Ground-state phase diagram of the lattice gas on the flattened diamond lattice

The infinite flattened diamond lattice has sites (0,0,0), (1,1,1), repeated with periods (0,0,4), (2,0,2) and (0,2,2), with metric R² = 7x² + 7y² + z². Each site has an occupation n = 0 or 1, and H = Σ V nᵢnⱼ + Σ W nᵢnⱼnₖ − Σ μ nᵢ, counting each pair once, with couplings labelled by symmetry class. W acts on every image of the triangle (0,0,0), (1,1,1), (0,0,4) (4 per site).

class | R² | example | pairs per site
1 | 15 | (0,0,0) to (1,1,1) | 2
2 | 16 | (0,0,0) to (0,0,4) | 1

Bound the ground-state energy per site, E₀, for all real V₁, V₂, W and μ.

With spatial averages θ = ⟨n⟩, P = ⟨nᵢnⱼ⟩ and T = ⟨nᵢnⱼnₖ⟩, the energy per site is E = −μθ + 2V₁P₁ + V₂P₂ + 4WT. An inequality that holds in every state of a small cluster can be averaged over all the cluster's symmetry images. That makes it a linear constraint on these moments in any configuration, periodic or not. Below, a, b, c, … are the values on a cluster's sites, in order, and brackets give the classes of their pairs.

On the pair a (0,0,0), b (0,0,4) [in class 2], L₁ = ⟨(1−a)(1−b)⟩ = 1 − 2θ + P₂ ≥ 0.
On (0,0,0), (1,1,1) [in class 1], L₂ = ⟨(1−a)(1−b)⟩ = 1 − 2θ + P₁ ≥ 0.
On the triangle a (0,0,0), b (1,1,1), c (0,0,4) [ac in class 2; abc in T], L₃ = ⟨ac(1−b)⟩ = P₂ − T ≥ 0.
On (0,0,0), (1,1,1), (0,0,4) [ab in class 1; abc in T], L₄ = ⟨ab(1−c)⟩ = P₁ − T ≥ 0.
On (0,0,0), (1,1,1), (0,0,4) [ab in class 1; ac in 2; abc in T], L₅ = ⟨a(1−b)(1−c)⟩ = θ − P₁ − P₂ + T ≥ 0.
On the tetrahedron a (0,0,0), b (1,1,1), c (2,0,2), d (0,0,4), add these lines, whose means follow the arrows:
  2b + c → 3θ
  −2(ab + bc) → −4P₁
  ac − cd → 0, in a further class 4, with R² = 32
  abd → T
Over 2⁴ states the least sum is 0, so L₆ = 3θ − 4P₁ + T ≥ 0.
On a (0,0,0), b (1,1,1), c (2,0,2), d (0,0,4), e (1,1,5), add:
  −(a + c + e) − 2b → −5θ
  2bc + ab + de → 4P₁
  be → P₂
  ac − cd → 0, in class 4
  −bde → −T
Over 2⁵ states the least sum is −2, so L₇ = 2 − 5θ + 4P₁ + P₂ − T ≥ 0.
On a (2,0,−2), b (1,−1,−1), c (0,0,0), d (1,1,1), e (2,0,2), f (1,−1,3), g (0,0,4), add:
  −2(b + c + e + f) → −8θ
  −(cd + de) → −2P₁
  −(ae + cg) − 2bf → −4P₂
  2ce − (ac + eg) → 0, in class 4
  4(bcf + bef) + 2(abe + ade + cdg + cfg) → 16T
Over 2⁷ states the least sum is −6, so L₈ = 3 − 4θ − P₁ − 2P₂ + 8T ≥ 0.

These, with the obvious T ≥ 0, enclose a polytope with 10 vertices. As E is linear, its least value at a vertex bounds E₀ from below.

vertex | k with Lₖ = 0 | θ | P₁ | P₂ | T | E
I | 1, 2, 3, 4, 5, 6 | 1 | 1 | 1 | 1 | 2V₁ + V₂ + 4W − μ
II | 2, 4, 5, 7, 8 | 1/2 | 0 | 1/2 | 0 | (V₂ − μ)/2
III | 3, 4, 5, 6 | 0 | 0 | 0 | 0 | 0
IV | 1, 3, 6 | 1/2 | 3/8 | 0 | 0 | (3V₁ − 2μ)/4
V | 1, 3, 7 | 1/2 | 1/8 | 0 | 0 | (V₁ − 2μ)/4
VI | 1, 2, 3, 4, 7 | 2/3 | 1/3 | 1/3 | 1/3 | (2V₁ + V₂ + 4W − 2μ)/3
VII | 1, 2, 7, 8 | 3/5 | 1/5 | 1/5 | 0 | (2V₁ + V₂ − 3μ)/5
VIII | 3, 4, 7 | 2/5 | 0 | 0 | 0 | −2μ/5
IX | 1, 2, 5, 8 | 5/7 | 3/7 | 3/7 | 1/7 | (6V₁ + 3V₂ + 4W − 5μ)/7
X | 1, 5, 6, 8 | 4/7 | 3/7 | 1/7 | 0 | (6V₁ + V₂ − 4μ)/7

Periodic structures realize these:
I: the full lattice.
II: particles only where x ≡ 0 mod 2 (2-site cell, space group I-4m2).
III: the empty lattice.
IV: particles only where x + y − z ≡ 0, 1 mod 8 (4-site cell, space group C2/m).
V: particles only where x + y − z ≡ 0, 5 mod 8 (4-site cell, space group C2/m).
VI: vacancies only where z ≡ 0 mod 3 (6-site cell, space group I4₁/amd).
VII: vacancies only where z ≡ 0, 2 mod 5 (10-site cell, space group I4₁/amd).
VIII: particles only where z ≡ 0, 2 mod 5 (10-site cell, space group I4₁/amd).
IX: vacancies only where z ≡ 0, 2 mod 7 (14-site cell, space group I4₁/amd).
X: vacancies only where z ≡ 0, 1, 2 mod 7 (14-site cell, space group I4₁/amd).

As all 10 are realized, the bound is always exact. A realized vertex is a ground state wherever no adjacent vertex (in brackets) is lower, for example:
VIII: 5V₂ ≥ μ (II), μ ≥ 0 (III), 5V₁ ≥ 2μ (V), 10V₁ + 5V₂ + 20W ≥ 4μ (VI).
IX: 4V₁ + 2V₂ + 12W ≥ μ (I), V₂ + 3μ ≥ 12V₁ + 8W (II), μ ≥ 4V₁ + 2V₂ + 5W (VII), μ ≥ 2V₂ + 4W (X).
X: 8V₁ + 6V₂ + 28W ≥ 3μ (I), 5V₂ + μ ≥ 12V₁ (II), 4μ ≥ 6V₁ + V₂ (III), 2μ ≥ 3V₁ + 4V₂ (IV), 2V₂ ≥ 16V₁ + μ (VII), 2V₂ + 4W ≥ μ (IX).

The last table starts from the box in which each moment has its own range, and admits the Lₖ by cluster size. It counts the region's vertices and those that a structure realizes. The searches whose results were kept took 0.08 s, with candidate clusters and inequalities already listed.

inequalities | vertices | realized | relative volume
none | 16 | 2 | 158
up to 2 sites | 16 | 2 | 105
up to 3 sites | 6 | 3 | 1.09
up to 4 sites | 7 | 5 | 1.04
up to 5 sites | 10 | 9 | 1.01
up to 7 sites | 10 | 10 | 1.00